Weighted clusters for the transverse-field Ising ferromagnet on a bond-depleted simple cubic lattice, J = (−1, −1, −1), h = 3

Spins 1/2 with Pauli matrices X, Y, Z sit on an infinite simple cubic lattice with 1/6 of its bonds removed. Its 3D cell has eight sites (A1 to A4, B1 to B4), and B3(1,0,0) is B3 shifted by (1,0,0) cells. Each cell's 20 bonds form three symmetry classes:
class 1, J₁ = −1: A1–B3, A1–B3(1,0,0), A2–B2, A2–B2(1,0,0), A3–B1, A3–B1(−1,0,0), A4–B4, A4–B4(−1,0,0) (making chains)
class 2, J₂ = −1: A1–B1, A1–B4, A2–B1, A2–B4, A3–B2, A3–B3, A4–B2, A4–B3 (making squares)
class 3, J₃ = −1: A1–A3(1,0,1), A1–A4(0,−1,0), A2–A3(1,1,0), A2–A4(0,0,−1) (making squares)
H = Σ J ZᵢZⱼ − h Σ Xᵢ counts each bond once, with h = 3. Bound the ground-state energy per site, e.

Bounds are rounded outwards (lower ones down, upper ones up), and a tiny safety margin can shift even round values. Gaps and percentages come from the printed numbers.

Let z₁, z₂, z₃ be the means of ⟨ZZ⟩ over each class and x(A), x(B) those of ⟨X⟩ over each letter's sites. Then e = −z₁ − z₂ − 0.5 z₃ − 1.5 x(A) − 1.5 x(B). A site's X term anticommutes with its half of its bonds, of norm 3 at an A site and 2 at a B site. Their squares add, so e ≥ −(1/2)√(3² + 3²) − (1/2)√(3² + 2²) ≥ −3.9241.

Any state bounds e from above. These repeat a unit along the given cell vectors, perhaps with commuting or disjoint gates on top, so that interval arithmetic can evaluate them on the infinite lattice.
optimized unit | repeated by | e ≤
eight unentangled spins | (1,0,0) (0,1,0) (0,0,1) | −3.4188
eight spins with 20 commuting gates exp(−iθSᶻSᶻ), one a bond, in local axes | (1,0,0) (0,1,0) (0,0,1) | −3.4374
one 16-site cluster | (1,1,−1) (1,0,1) (0,1,0) | −3.4332
one 16-site cluster joined by four 4-site gates | (1,0,2) (1,0,0) (0,1,0) | −3.4377

For Anderson's cluster bound, spread one cell's total couplings, −8 for z₁, −8 for z₂, −4 for z₃, −12 for x(A) and −12 for x(B), over the matching terms in a cluster, to make an operator W. Averaged over its symmetry copies, ⟨W⟩ = 8e in the ground state, so e ≥ λ/8 for its lowest eigenvalue λ. The weights can be tuned, and other terms added with weights that cancel over equivalent places, since neither changes that average. These are five of 35 clusters tried with tuned weights, each the best trade-off of bound and simplicity in its size range, except IV, picked as a weaker contrast:
I, A1 with its six neighbours: A1, A4(0,−1,0), A3(1,0,1), B1, B4, B3, B3(1,0,0)
II, A1 with its six neighbours and two further sites: A1, B3, A4(0,−1,0), A3(1,0,1), B3(1,0,0), B1, B4, A3, A4
III, A1 with its six neighbours and four further sites: A1, A4(0,−1,0), A3(1,0,1), B1, B4, B3, B3(1,0,0), A3, A4, A3(1,0,0), A4(1,0,0)
IV, B1 with its four neighbours and six further sites: B1, A1, A2, A3, A3(1,0,0), A4(0,−1,0), A4(0,0,−1), B2, B3, B2(1,0,0), B3(1,0,0)
V, a class-2 square with eight of its twelve neighbours and two further sites: A1, B1, A2, B4, A4(0,−1,0), A4(0,0,−1), A3(1,1,0), A3(1,0,1), A1(0,1,−1), A2(0,−1,1), A3, A4, A3(1,0,0), A4(1,0,0)

The table has certified lower bounds on e, with the number of free weights in brackets. The gap is from a row's best bound to the best trial state's energy, relative to that energy's magnitude, 3.4377.
cluster | sites | bonds by class | equal weights | tuned weights | added pair terms | added three-site terms | gap | seconds
I | 7 | 2+2+2 | −3.7482 | −3.5041 (2) | none free | none free | 1.9% | 0.3
II | 9 | 4+4+2 | −3.6180 | −3.4762 (7) | −3.4732 (19) | −3.4729 (77) | 1.0% | 3
III | 11 | 6+6+2 | −3.5572 | −3.4626 (5) | −3.4615 (9) | −3.4613 (23) | 0.69% | 2
IV | 11 | 6+6+2 | −3.5524 | −3.4766 (5) | −3.4730 (9) | −3.4729 (23) | 1.0% | 3
V | 14 | 4+4+8 | −3.5641 | −3.4648 (4) | −3.4619 (12) | not run | 0.70% | 24
On III, tuned weights close 79% of the gap from −3.5572, added pair terms 0.92% and added three-site terms 0.17%.

Number the sites of III from 1 to 11. Each row's terms share its weight evenly.
for | terms | equal weight | mean in a ground state of that W | tuned weight
z₁ | 1–6, 1–7 | −8/3 | 0.597 | −5.4
z₁ | 4–8, 4–10, 5–9, 5–11 | −16/3 | 0.496 | −2.6
z₂ | 1–4, 1–5 | −8/3 | 0.597 | −5.4
z₂ | 6–8, 6–9, 7–10, 7–11 | −16/3 | 0.496 | −2.6
z₃ | 1–2, 1–3 | −4 | 0.673 | −4
x(A) | 1 | −12/7 | 0.387 | −7.8
x(A) | 2, 3 | −24/7 | 0.722 | −2
x(A) | 8, 9, 10, 11 | −48/7 | 0.761 | −2.2
x(B) | 4, 5 | −6 | 0.745 | −6
x(B) | 6, 7 | −6 | 0.745 | −6
Equal weights let x(A) be 0.387 on site 1 but 0.761 on the equivalent site 8. Tuning gives these two terms the weights −7.8 and −0.55, and both means become 0.626 in a mixture of the tuned W's lowest states. With these rounded weights, interval Cholesky factorization proves W ≥ −27.7008, so e ≥ −3.4626.

The best lower bound is the table's entry for III with added three-site terms, whose certificate isn't printed. So −3.4613 ≤ e ≤ −3.4377, which is 0.0189 to 0.0425 below the unentangled state's −3.4188. Quantum Monte Carlo on 768 sites at temperature 1/10 gives an uncertified −3.4402 ± 0.0008, 89% of the way from the lower bound to the upper.
uncertified mean | optimum of cluster III | best trial state | difference × coefficient in e
z₁ | 0.5611 | 0.6076 | −0.0465
z₂ | 0.5613 | 0.6080 | −0.0467
z₃ | 0.6240 | 0.6735 | −0.0248
x(A) | 0.6260 | 0.5703 | 0.0836
x(B) | 0.7252 | 0.6866 | 0.0579
The last column adds up to 0.0235, which differs from cluster III's gap of 0.0236 owing to rounding.

Retuning cluster III, without added terms, at other values of h gives these bounds, beside some of its uncertified means:
h | e ≥ | x(A) | x(B)
0 | −2.5001 | 0.00 | 0.00
1 | −2.6043 | 0.17 | 0.25
2 | −2.9188 | 0.36 | 0.48
4 | −4.2563 | 0.86 | 0.90
5 | −5.1769 | 0.93 | 0.96
7 | −7.1127 | 0.97 | 0.99
Used as a trial state at another h, the original ground state has energy e + (−0.5 x(A) − 0.5 x(B))(h − 3), which can't be below that row's bound. Since e ≤ −3.4377, h = 4 gives 0.5 x(A) + 0.5 x(B) ≤ (−4.2563 + 3.4377)/(−1) ≤ 0.819 and h = 2 gives 0.5 x(A) + 0.5 x(B) ≥ (−2.9188 + 3.4377)/1 ≥ 0.518.